Temple's inequality for atoms coupled to cavities on a triangle with a tail

The bonds ⟨ij⟩ are 1–2, 1–3, 2–3, 3–4. N bosonic excitations hop by −Σ t(bᵢ†bⱼ + bⱼ†bᵢ). On site 4 a two-level atom holds at most one, at energy δ, and elsewhere a cavity holds any number, at energy 0. Enclose the lowest eigenvalue E₀ for
  (a) N = 3; t = 3 on 1–2, 1 on 3–4 and 2 elsewhere; δ = 1
  (b) N = 3; t = 1 on 1–2, 3–4 and 2 elsewhere; δ = −1

Bounds on energies and overlaps are rounded outwards (lower ones down, upper ones up). Percentages come from the rounded numbers as printed.

(a) Use the symmetric wavefunction ψ of the N positions, labelled by the sites' occupations. A hop from a site with n bosons then carries a factor n. No off-diagonal element is positive, so by Perron–Frobenius some ground state is nonnegative and has every symmetry. Up to the site permutation (1 2), the amplitudes (with their weights) are ψ₁ on 3000 (2), ψ₂ on 2100 (6), ψ₃ on 2010 (6), ψ₄ on 2001 (6), ψ₅ on 1110 (6), ψ₆ on 1101 (6), ψ₇ on 1020 (6), ψ₈ on 1011 (12), ψ₉ on 0030 (1), ψ₁₀ on 0021 (3). The weight w counts the configurations that share an amplitude, times N!/Π nᵢ!. H is symmetric for the squared norm Σ wψ², and ⟨H⟩ = Σ wψ(Hψ)/Σ wψ². On the amplitudes, H acts as
  (Hψ)₁ = −9ψ₂ − 6ψ₃
  (Hψ)₂ = −3ψ₁ − 6ψ₂ − 2ψ₃ − 4ψ₅
  (Hψ)₃ = −2ψ₁ − 2ψ₂ − ψ₄ − 6ψ₅ − 4ψ₇
  (Hψ)₄ = −ψ₃ + ψ₄ − 6ψ₆ − 4ψ₈
  (Hψ)₅ = −4ψ₂ − 6ψ₃ − ψ₆ − 4ψ₇
  (Hψ)₆ = −6ψ₄ − ψ₅ + ψ₆ − 4ψ₈
  (Hψ)₇ = −4ψ₃ − 4ψ₅ − 3ψ₇ − 2ψ₈ − 2ψ₉
  (Hψ)₈ = −2ψ₄ − 2ψ₆ − ψ₇ − 2ψ₈ − 2ψ₁₀
  (Hψ)₉ = −12ψ₇ − 3ψ₁₀
  (Hψ)₁₀ = −8ψ₈ − ψ₉ + ψ₁₀

Delete row and column 5. What is left maps (5, 4, 3, 2, 2, 3, 2, 4, 2) to (−54, −45, −32, −21, −18, −33, −19, −42, −18), so none of its levels is below the smallest entry-by-entry ratio of the second vector to the first (Barta). By interlacing, the second level of these equations is at least β = −45/4. Then ⟨(H − E₀)(H − β)⟩ ≥ 0 gives E₀ ≥ ⟨H⟩ − σ²/(β − ⟨H⟩), for a state of variance σ² with ⟨H⟩ < β (Temple), while E₀ ≤ ⟨H⟩.

ψ = (1, 1, 1, 0, 1, 0, 1, 0, 1, 0) has Hψ = (−15, −15, −14, −1, −14, −1, −13, −1, −12, −1), and
  ⟨ψ|ψ⟩ = 2 + 6 + 6 + 6 + 6 + 1 = 27
  ⟨ψ|Hψ⟩ = −30 − 90 − 84 − 84 − 78 − 12 = −378
  ⟨Hψ|Hψ⟩ = 450 + 1350 + 1176 + 6 + 1176 + 6 + 1014 + 12 + 144 + 3 = 5337
So ⟨H⟩ = −378/27 = −14 and σ² = 5337/27 − (378/27)² ≈ 1.6667. In terms of the three sums, Temple's bound is (β⟨ψ|Hψ⟩ − ⟨Hψ|Hψ⟩)/(β⟨ψ|ψ⟩ − ⟨ψ|Hψ⟩), so E₀ ≥ [−(45/4)·(−378) − 5337]/[−(45/4)·27 + 378] = −482/33 ≥ −14.6061.

ψ = (16, 16, 14, 2, 14, 2, 12, 2, 11, 2) has Hψ = (−228, −228, −198, −32, −198, −32, −174, −28, −150, −25), and
  ⟨ψ|ψ⟩ = 512 + 1536 + 1176 + 24 + 1176 + 24 + 864 + 48 + 121 + 12 = 5493
  ⟨ψ|Hψ⟩ = −7296 − 21888 − 16632 − 384 − 16632 − 384 − 12528 − 672 − 1650 − 150 = −78216
  ⟨Hψ|Hψ⟩ = 103968 + 311904 + 235224 + 6144 + 235224 + 6144 + 181656 + 9408 + 22500 + 1875 = 1114047
So ⟨H⟩ = −78216/5493 ≤ −14.2392 and σ² = 1114047/5493 − (78216/5493)² ≈ 0.0569. Then E₀ ≥ [−(45/4)·(−78216) − 1114047]/[−(45/4)·5493 + 78216] ≥ −14.2583. This state's squared overlap with the ground state is at least (β − ⟨H⟩)/(β − E₀) (Eckart), and so by the lower bound at least 0.993.

Hence −14.2583 ≤ E₀ ≤ −14.2392, a gap of 0.13% of the trial energy's depth below the best unsymmetrized configuration (at 0). Numerically (uncertified) E₀ ≈ −14.2439, so the lower bound has 75% of the slack.

(b) Now
  (Hψ)₁ = −3ψ₂ − 6ψ₃
  (Hψ)₂ = −ψ₁ − 2ψ₂ − 2ψ₃ − 4ψ₅
  (Hψ)₃ = −2ψ₁ − 2ψ₂ − ψ₄ − 2ψ₅ − 4ψ₇
  (Hψ)₄ = −ψ₃ − ψ₄ − 2ψ₆ − 4ψ₈
  (Hψ)₅ = −4ψ₂ − 2ψ₃ − ψ₆ − 4ψ₇
  (Hψ)₆ = −2ψ₄ − ψ₅ − ψ₆ − 4ψ₈
  (Hψ)₇ = −4ψ₃ − 4ψ₅ − ψ₇ − 2ψ₈ − 2ψ₉
  (Hψ)₈ = −2ψ₄ − 2ψ₆ − ψ₇ − 2ψ₈ − 2ψ₁₀
  (Hψ)₉ = −12ψ₇ − 3ψ₁₀
  (Hψ)₁₀ = −8ψ₈ − ψ₉ − ψ₁₀

Delete row and column 7. What is left maps (5, 5, 4, 4, 4, 4, 4, 2, 5) to (−39, −39, −32, −32, −32, −32, −34, −15, −39), so β = −17/2.

ψ = (2, 2, 2, 1, 2, 1, 3, 1, 4, 1) has Hψ = (−18, −18, −25, −9, −25, −9, −29, −11, −39, −13), and
  ⟨ψ|ψ⟩ = 8 + 24 + 24 + 6 + 24 + 6 + 54 + 12 + 16 + 3 = 177
  ⟨ψ|Hψ⟩ = −72 − 216 − 300 − 54 − 300 − 54 − 522 − 132 − 156 − 39 = −1845
  ⟨Hψ|Hψ⟩ = 648 + 1944 + 3750 + 486 + 3750 + 486 + 5046 + 1452 + 1521 + 507 = 19590
So ⟨H⟩ = −1845/177 = −615/59 ≤ −10.4237 and σ² = 19590/177 − (1845/177)² ≈ 2.0238. Then E₀ ≥ [−(17/2)·(−1845) − 19590]/[−(17/2)·177 + 1845] = −2605/227 ≥ −11.4758.

ψ = (7, 7, 9, 3, 9, 3, 11, 4, 14, 5) has Hψ = (−75, −75, −93, −34, −93, −34, −119, −41, −147, −51), and
  ⟨ψ|ψ⟩ = 98 + 294 + 486 + 54 + 486 + 54 + 726 + 192 + 196 + 75 = 2661
  ⟨ψ|Hψ⟩ = −1050 − 3150 − 5022 − 612 − 5022 − 612 − 7854 − 1968 − 2058 − 765 = −28113
  ⟨Hψ|Hψ⟩ = 11250 + 33750 + 51894 + 6936 + 51894 + 6936 + 84966 + 20172 + 21609 + 7803 = 297210
So ⟨H⟩ = −28113/2661 = −9371/887 ≤ −10.5648 and σ² = 297210/2661 − (28113/2661)² ≈ 0.0756. Then E₀ ≥ [−(17/2)·(−28113) − 297210]/[−(17/2)·2661 + 28113] ≥ −10.6015. This state's squared overlap with the ground state is at least 0.982.

Hence −10.6015 ≤ E₀ ≤ −10.5648, a gap of 0.38% of the trial energy's depth below the best unsymmetrized configuration (at −1). Numerically E₀ ≈ −10.5707, so the lower bound has 84% of the slack.